Bounds on the width of the lowest band of a planar rotor in the potential 2 cos φ + 6 cos 2φ − 6 cos 3φ

A planar rotor has H = (n − g)² + V in units of its rotational constant, with V = 2 cos φ + 6 cos 2φ − 6 cos 3φ and n = −i d/dφ on functions of period 2π. A flux of g quanta threads its ring. V has local minima of −10.6 at φ ≈ ±1.97; a local minimum of 2.00 at φ = 0; local maxima of 5.66 at φ ≈ ±0.768; a local maximum of 10.0 at φ = π. Bound the width of the lowest band, Δ, which is the ground energy at g = ½ minus that at g = 0.

Bounds, including derived ones, are rounded outwards (lower ones down, upper ones up). The relative width of Δ's interval comes from the printed numbers.

Gauging g away makes ψ periodic at g = 0 and antiperiodic at g = ½. Let E₀ be the lowest periodic level, and E₊ and E₋ the lowest even and odd antiperiodic ones, so that Δ = min(E₊, E₋) − E₀. In z = cos φ, V = −24z³ + 12z² + 20z − 6. Each of these states has the sign of a known function G, so μₜ = ∫zᵗ Gψ dφ are moments of a positive measure (Handy and Bessis). Write (H − E)Gh = GR, with primes for d/dz. Then ∫GRψ = 0 for h = zᵗ is their recursion, and their Hankel minors are nonnegative.
For E₀, with G = 1 and μ₀ = 1:
  R = (z² − 1)h″ + zh′ + (−24z³ + 12z² + 20z − 6 − E)h
  −24μₜ₊₃ + 12μₜ₊₂ + 20μₜ₊₁ + [(t² − 6) − E]μₜ − t(t − 1)μₜ₋₂ = 0
  μ₃ = (−6 − E + 20μ₁ + 12μ₂)/24
  μ₄ = (−6 − E + 10μ₁ − 2Eμ₁ + 52μ₂)/48
  μ₅ = (−102 − 13E + 230μ₁ − 6Eμ₁ + 252μ₂ − 12Eμ₂)/288
  μ₂μ₄ − μ₃² = (−36 − 12E − E² + 240μ₁ + 40Eμ₁ + 72μ₂ + 12Eμ₂ − 400μ₁² − 360μ₁μ₂ − 24Eμ₁μ₂ + 480μ₂²)/576 ≥ 0
For E₊, with G = cos(φ/2) and μ₀ = 1:
  R = (z² − 1)h″ + (2z − 1)h′ + (−24z³ + 12z² + 20z − 5.75 − E)h
  −24μₜ₊₃ + 12μₜ₊₂ + 20μₜ₊₁ + [0.25(4t² + 4t − 23) − E]μₜ − tμₜ₋₁ − t(t − 1)μₜ₋₂ = 0
  μ₃ = (−23 − 4E + 80μ₁ + 48μ₂)/96
  μ₄ = (−31 − 4E + 50μ₁ − 8Eμ₁ + 208μ₂)/192
  μ₅ = (−419 − 52E + 854μ₁ − 24Eμ₁ + 1116μ₂ − 48Eμ₂)/1152
For E₋, with G = sin(φ/2) and μ₀ = 1:
  R = (z² − 1)h″ + (2z + 1)h′ + (−24z³ + 12z² + 20z − 5.75 − E)h
  −24μₜ₊₃ + 12μₜ₊₂ + 20μₜ₊₁ + [0.25(4t² + 4t − 23) − E]μₜ + tμₜ₋₁ − t(t − 1)μₜ₋₂ = 0
  μ₃ = (−23 − 4E + 80μ₁ + 48μ₂)/96
  μ₄ = (−15 − 4E + 50μ₁ − 8Eμ₁ + 208μ₂)/192
  μ₅ = (−371 − 52E + 1046μ₁ − 24Eμ₁ + 1116μ₂ − 48Eμ₂)/1152

An h with R > 0 contradicts this, and so excludes E. For G = 1 and E = −4,
  h = z⁵ + 0.4z⁴ − 1.5z³ + 0.3z² + 0.9z − 0.34
  h′ = 5z⁴ + 1.6z³ − 4.5z² + 0.6z + 0.9
  h″ = 20z³ + 4.8z² − 9z + 0.6
  R = −24z⁸ + 2.4z⁷ + 60.8z⁶ + 5.8z⁵ − 42.4z⁴ − 5.54z³ + 9.72z² + 1.3z + 0.08
R is positive for −1 < z < 1, with minimum 0.037 at z ≈ −0.0657. Here h changes sign at z ≈ 0.412. Kept only where h < 0, so that hR < 0, the test function is a trial state of energy below E, so E₀ < −4.
For G = sin(φ/2) and E = −5.9,
  h = −z⁵ + 0.4z⁴ + 2.3z³ − 0.7z² − 0.9z + 0.82
  h′ = −5z⁴ + 1.6z³ + 6.9z² − 1.4z − 0.9
  h″ = −20z³ + 4.8z² + 13.8z − 1.4
  R = 24z⁸ − 21.6z⁷ − 70.4z⁶ + 22.25z⁵ + 62.26z⁴ + 5.065z³ − 10.365z² − 0.735z + 0.623
R is positive for −1 < z < 1, with minimum 0.061 at z ≈ −0.415. As h > 0 too, the local energy E + R/h exceeds E, and E₋ > −5.9 (Barta).
The table has the best bounds found as more moments are used, each with an exactly checked h. Diagonalization guides the search for E.

moments up to | E₀ | E₊ | E₋ | Δ | seconds
z⁴ | [−10.4, 6.1] | [−9.2, 6.2] | [−10.1, 7.2] | ≤ 16.6 | 0.1
z⁶ | [−7.4, −0.6] | [−6.9, 0.6] | [−7.6, −0.5] | ≤ 6.9 | 0.1
z⁸ | [−6.0, −4.4] | [−6.3, −4.2] | [−5.70, −4.89] | ≤ 1.11 | 0.1
z¹⁰ | [−5.54, −5.01] | [−5.35, −5.10] | [−5.40, −5.14] | ≤ 0.4 | 0.1
z¹² | [−5.323, −5.268] | [−5.259, −5.244] | [−5.318, −5.275] | ≤ 0.048 | 0.2
z¹⁶ | [−5.29568, −5.29512] | [−5.25106, −5.25076] | [−5.29470, −5.29455] | [0.00042, 0.00113] | 0.3
z²⁰ | [−5.29539877, −5.29539814] | [−5.25092805, −5.25092722] | [−5.29463243, −5.29463165] | [0.00076571, 0.00076712] | 0.5

The last interval for Δ has a width of 0.0018 times its midpoint. At g = ½ the ground state is odd about φ = 0 in this gauge, and the first excitation energy lies in [0.04370360, 0.04370521].

The same method gives Δ as the moment of inertia is scaled, with V and the unit of energy kept. The factor 3 was not tried, as diagonalization gives too small a Δ there.

factor | Δ
0.5 | [0.02584855, 0.02584861]
1 | [0.00076571, 0.00076712]
2 | [0.00000457817, 0.00000457846]